A spin-3 Bose gas with collision energies 0, 2, 3, 6: bounds for all particle numbers

N bosons of spin f = 3 share one spatial mode, so each has 7 states. With n_F the number of pairs of total spin F = 0, 2, 4, 6,
H = 2 n₂ + 3 n₄ + 6 n₆.
Bound the ground-state energy E_N for every N, and the energy per pair e = lim 2E_N/N².

Bounds are rounded outwards (lower ones down, upper ones up).

The energy per pair is linear in the fractions x_F of pairs with each F, and any condensate bounds it from above. In one Zeeman state the x_F are squared Clebsch–Gordan coefficients, and the energies are about 6 for |3⟩, 4.636 for |2⟩, 4.078 for |1⟩ and 3.680 for |0⟩. The lowest has x = (1/7, 4/21, 18/77, 100/231). Among all superpositions of two Zeeman states, the following have the two lowest interior minima. The state √p |2⟩ + √(1 − p) |−2⟩ has (51/11) p² + (51/11) (1 − p)² + (366/77) p(1 − p), which is 270/77 ≤ 3.507 at p = 1/2. The state √p |3⟩ + √(1 − p) |0⟩ has 6 p² + (850/231) (1 − p)² + (78/11) p(1 − p), which is 24159/6578 ≤ 3.673 at p = 31/598. A search over all 7 amplitudes finds nothing below the best of these, so e ≤ 3.507, with x ≈ (0.143, 0, 0.545, 0.312).

For k = 1, …, 6, the rank-k multipole's square, N + 2 Σ R_k(F) n_F with the 6j symbol R_k(F) = 7{3 3 F; 3 3 k}, isn't negative. So G_k = Σ R_k(F) x_F ≥ −1/(N − 1), which tends to 0. Minimizing over the x_F under such conditions bounds e from below. Start from e ≥ 0 at x₀ = 1, and each time impose the violated one that gains most.
1. G₁ = (−12 x₀ − 9 x₂ − 2 x₄ + 9 x₆)/12 is −1 there. Imposing G₁ ≥ 0 gives e ≥ 3.428, at x₀ = 3/7 and x₆ = 4/7. In its place, G₃ (which was −1.0) would give 1.714 and G₅ (which was −1.0) would give 1.411.
2. G₃ = (−6 x₀ + x₂ + x₄ + x₆)/6 is −1/3 there. Imposing G₃ ≥ 0 gives e ≥ 3.506, at x₀ = 1/7, x₄ = 6/11 and x₆ = 24/77. In its place, G₅ (which was −0.42) would give 3.506.
All 6 now hold. As Σ x_F = 1,
2 x₂ + 3 x₄ + 6 x₆ = 270/77 + (36/11) G₁ + (18/77) G₃ + (10/11) x₂,
so for every N, (270/77) N(N − 1) − (270/77) N ≤ 2E_N ≤ (270/77) N(N − 1).

The two sides meet: e = 270/77, against a mean of 115/28 over all pair states. So the condensate √(1/2) |2⟩ + √(1/2) |−2⟩ is a global minimum, and any other also has G₁ = G₃ = x₂ = 0. Unrounded, the best condensate has G₁ = 0, G₂ = 0, G₃ = 0, G₄ ≈ 0.42, G₅ = 0, G₆ ≈ 0.17.

At finite N, the bounds on E_N are:
N | ≥ (same certificate) | ≥ (linear program at this N) | ≤ (diagonalization) | ≤ (condensate)
8 | 84.1 | 84.1 | 84.6 | 98.2
9 | 110.4 | 110.4 | 112.6 | 126.3
12 | 210.3 | 210.3 | 211.0 | 231.5
16 | 392.7 | 392.7 | 393.6 | 420.8
24 | 925.7 | 925.7 | 927.0 | 967.8